Temple's inequality for hard-core bosons on a Möbius ladder of four rungs

The bonds ⟨ij⟩ are 1–2, 1–5, 1–8, 2–3, 2–6, 3–4, 3–7, 4–5, 4–8, 5–6, 6–7, 7–8. N bosons, at most one to a site, have H = Σ [V nᵢnⱼ − t(bᵢ†bⱼ + bⱼ†bᵢ)]. Enclose the lowest eigenvalue E₀ for
  (a) N = 4; t = 1; V = 6
  (b) N = 4; t = 2 on 1–5, 2–6, 3–7, 4–8 and 1 elsewhere; V = −4 on 1–5, 2–6, 3–7, 4–8 and 2 elsewhere
  (c) N = 4; t = 3; V = 1

Bounds on energies and overlaps are rounded outwards (lower ones down, upper ones up). Percentages come from the rounded numbers as printed.

(a) No off-diagonal element is positive, so by Perron–Frobenius some ground state is nonnegative and has every symmetry. Up to the site permutations (1 2 3 4 5 6 7 8) and (1 3)(4 8)(5 7), the amplitudes (with their weights) are ψ₁ on 11110000 (8), ψ₂ on 11101000 (16), ψ₃ on 11100100 (8), ψ₄ on 11011000 (8), ψ₅ on 11010100 (16), ψ₆ on 11010010 (8), ψ₇ on 11001100 (4), ψ₈ on 10101010 (2). The weight w counts the configurations that share an amplitude. H is symmetric for the squared norm Σ wψ², and ⟨H⟩ = Σ wψ(Hψ)/Σ wψ². On the amplitudes, H acts as
  (Hψ)₁ = 16ψ₁ − 2ψ₂ − 2ψ₆
  (Hψ)₂ = −ψ₁ + 18ψ₂ − ψ₃ − ψ₄ − 2ψ₅ − ψ₆
  (Hψ)₃ = −2ψ₂ + 18ψ₃ − 2ψ₄ − 2ψ₅
  (Hψ)₄ = −2ψ₂ − 2ψ₃ + 18ψ₄ − 2ψ₅
  (Hψ)₅ = −2ψ₂ − ψ₃ − ψ₄ + 12ψ₅ − 2ψ₆ − ψ₇ − ψ₈
  (Hψ)₆ = −2ψ₁ − 2ψ₂ − 4ψ₅ + 4ψ₆
  (Hψ)₇ = −4ψ₅ + 24ψ₇
  (Hψ)₈ = −8ψ₅ + 12ψ₈

Delete row and column 6. What is left maps (1, 1, 1, 1, 2, 1, 4) to (14, 11, 10, 10, 15, 16, 32), so none of its levels is below the smallest entry-by-entry ratio of the second vector to the first (Barta). By interlacing, the second level of these equations is at least β = 15/2. Then ⟨(H − E₀)(H − β)⟩ ≥ 0 gives E₀ ≥ ⟨H⟩ − σ²/(β − ⟨H⟩), for a state of variance σ² with ⟨H⟩ < β (Temple), while E₀ ≤ ⟨H⟩.

ψ = (1, 0, 0, 0, 1, 4, 0, 1) has Hψ = (8, −7, −2, −2, 3, 10, −4, 4), and
  ⟨ψ|ψ⟩ = 8 + 16 + 128 + 2 = 154
  ⟨ψ|Hψ⟩ = 64 + 48 + 320 + 8 = 440
  ⟨Hψ|Hψ⟩ = 512 + 784 + 32 + 32 + 144 + 800 + 64 + 32 = 2400
So ⟨H⟩ = 440/154 = 20/7 ≤ 2.8572 and σ² = 2400/154 − (440/154)² ≈ 7.4212. In terms of the three sums, Temple's bound is (β⟨ψ|Hψ⟩ − ⟨Hψ|Hψ⟩)/(β⟨ψ|ψ⟩ − ⟨ψ|Hψ⟩), so E₀ ≥ [(15/2)·440 − 2400]/[(15/2)·154 − 440] = 180/143 ≥ 1.2587.

ψ = (3, 2, 1, 1, 4, 16, 1, 3) has Hψ = (12, 7, 4, 4, 6, 38, 8, 4), and
  ⟨ψ|ψ⟩ = 72 + 64 + 8 + 8 + 256 + 2048 + 4 + 18 = 2478
  ⟨ψ|Hψ⟩ = 288 + 224 + 32 + 32 + 384 + 4864 + 32 + 24 = 5880
  ⟨Hψ|Hψ⟩ = 1152 + 784 + 128 + 128 + 576 + 11552 + 256 + 32 = 14608
So ⟨H⟩ = 5880/2478 = 140/59 ≤ 2.3729 and σ² = 14608/2478 − (5880/2478)² ≈ 0.2645. Then E₀ ≥ [(15/2)·5880 − 14608]/[(15/2)·2478 − 5880] ≥ 2.3212. This state's squared overlap with the ground state is at least (β − ⟨H⟩)/(β − E₀) (Eckart), and so by the lower bound at least 0.990.

Hence 2.3212 ≤ E₀ ≤ 2.3729, a gap of 1.4% of the trial energy's depth below the best unsymmetrized configuration (at 6). Numerically (uncertified) E₀ ≈ 2.3528, so the lower bound has 61% of the slack.

(b) Now
  (Hψ)₁ = 2ψ₁ − 2ψ₂ − 4ψ₆
  (Hψ)₂ = −ψ₁ − ψ₃ − ψ₄ − 4ψ₅ − ψ₆
  (Hψ)₃ = −2ψ₂ − 4ψ₄ − 2ψ₅
  (Hψ)₄ = −2ψ₂ − 4ψ₃ − 2ψ₅
  (Hψ)₅ = −4ψ₂ − ψ₃ − ψ₄ − 2ψ₅ − 2ψ₆ − ψ₇ − ψ₈
  (Hψ)₆ = −4ψ₁ − 2ψ₂ − 4ψ₅ − 2ψ₆
  (Hψ)₇ = −4ψ₅ − 4ψ₇
  (Hψ)₈ = −8ψ₅ − 8ψ₈

Delete row and column 5. What is left maps (2, 1, 1, 1, 2, 1, 1) to (−6, −6, −6, −6, −14, −4, −8), so β = −8.

ψ = (0, 1, 1, 1, 1, 1, 1, 4) has Hψ = (−6, −7, −8, −8, −15, −8, −8, −40), and
  ⟨ψ|ψ⟩ = 16 + 8 + 8 + 16 + 8 + 4 + 32 = 92
  ⟨ψ|Hψ⟩ = −112 − 64 − 64 − 240 − 64 − 32 − 320 = −896
  ⟨Hψ|Hψ⟩ = 288 + 784 + 512 + 512 + 3600 + 512 + 256 + 3200 = 9664
So ⟨H⟩ = −896/92 = −224/23 ≤ −9.7391 and σ² = 9664/92 − (896/92)² ≈ 10.1928. Then E₀ ≥ [−8·(−896) − 9664]/[−8·92 + 896] = −78/5 = −15.6.

ψ = (2, 3, 2, 2, 5, 4, 3, 16) has Hψ = (−18, −30, −24, −24, −53, −42, −32, −168), and
  ⟨ψ|ψ⟩ = 32 + 144 + 32 + 32 + 400 + 128 + 36 + 512 = 1316
  ⟨ψ|Hψ⟩ = −288 − 1440 − 384 − 384 − 4240 − 1344 − 384 − 5376 = −13840
  ⟨Hψ|Hψ⟩ = 2592 + 14400 + 4608 + 4608 + 44944 + 14112 + 4096 + 56448 = 145808
So ⟨H⟩ = −13840/1316 = −3460/329 ≤ −10.5167 and σ² = 145808/1316 − (13840/1316)² ≈ 0.1950. Then E₀ ≥ [−8·(−13840) − 145808]/[−8·1316 + 13840] = −731/69 ≥ −10.5943. This state's squared overlap with the ground state is at least 0.970.

Hence −10.5943 ≤ E₀ ≤ −10.5167, a gap of 3.1% of the trial energy's depth below the best unsymmetrized configuration (at −8). Numerically E₀ ≈ −10.5404, so the lower bound has 69% of the slack.

(c) Now
  (Hψ)₁ = −3ψ₁ − 6ψ₂ − 6ψ₆
  (Hψ)₂ = −3ψ₁ + 3ψ₂ − 3ψ₃ − 3ψ₄ − 6ψ₅ − 3ψ₆
  (Hψ)₃ = −6ψ₂ + 3ψ₃ − 6ψ₄ − 6ψ₅
  (Hψ)₄ = −6ψ₂ − 6ψ₃ + 3ψ₄ − 6ψ₅
  (Hψ)₅ = −6ψ₂ − 3ψ₃ − 3ψ₄ + 2ψ₅ − 6ψ₆ − 3ψ₇ − 3ψ₈
  (Hψ)₆ = −6ψ₁ − 6ψ₂ − 12ψ₅ − 5ψ₆
  (Hψ)₇ = −12ψ₅ + 4ψ₇
  (Hψ)₈ = −24ψ₅ + 2ψ₈

Delete row and column 5. What is left maps (5, 3, 2, 2, 5, 1, 1) to (−63, −33, −24, −24, −73, 4, 2), so β = −73/5.

ψ = (2, 2, 2, 2, 3, 4, 1, 3) has Hψ = (−42, −42, −36, −36, −54, −80, −32, −66), and
  ⟨ψ|ψ⟩ = 32 + 64 + 32 + 32 + 144 + 128 + 4 + 18 = 454
  ⟨ψ|Hψ⟩ = −672 − 1344 − 576 − 576 − 2592 − 2560 − 128 − 396 = −8844
  ⟨Hψ|Hψ⟩ = 14112 + 28224 + 10368 + 10368 + 46656 + 51200 + 4096 + 8712 = 173736
So ⟨H⟩ = −8844/454 = −4422/227 ≤ −19.4801 and σ² = 173736/454 − (8844/454)² ≈ 3.2011. Then E₀ ≥ [−(73/5)·(−8844) − 173736]/[−(73/5)·454 + 8844] = −3846/191 ≥ −20.1362.

ψ = (9, 8, 7, 7, 11, 16, 6, 12) has Hψ = (−171, −159, −135, −135, −218, −314, −108, −240), and
  ⟨ψ|ψ⟩ = 648 + 1024 + 392 + 392 + 1936 + 2048 + 144 + 288 = 6872
  ⟨ψ|Hψ⟩ = −12312 − 20352 − 7560 − 7560 − 38368 − 40192 − 2592 − 5760 = −134696
  ⟨Hψ|Hψ⟩ = 233928 + 404496 + 145800 + 145800 + 760384 + 788768 + 46656 + 115200 = 2641032
So ⟨H⟩ = −134696/6872 ≤ −19.6006 and σ² = 2641032/6872 − (134696/6872)² ≈ 0.1304. Then E₀ ≥ [−(73/5)·(−134696) − 2641032]/[−(73/5)·6872 + 134696] ≥ −19.6268. This state's squared overlap with the ground state is at least 0.994.

Hence −19.6268 ≤ E₀ ≤ −19.6006, a gap of 0.13% of the trial energy's depth below the best unsymmetrized configuration (at 1). Numerically E₀ ≈ −19.6064, so the lower bound has 78% of the slack.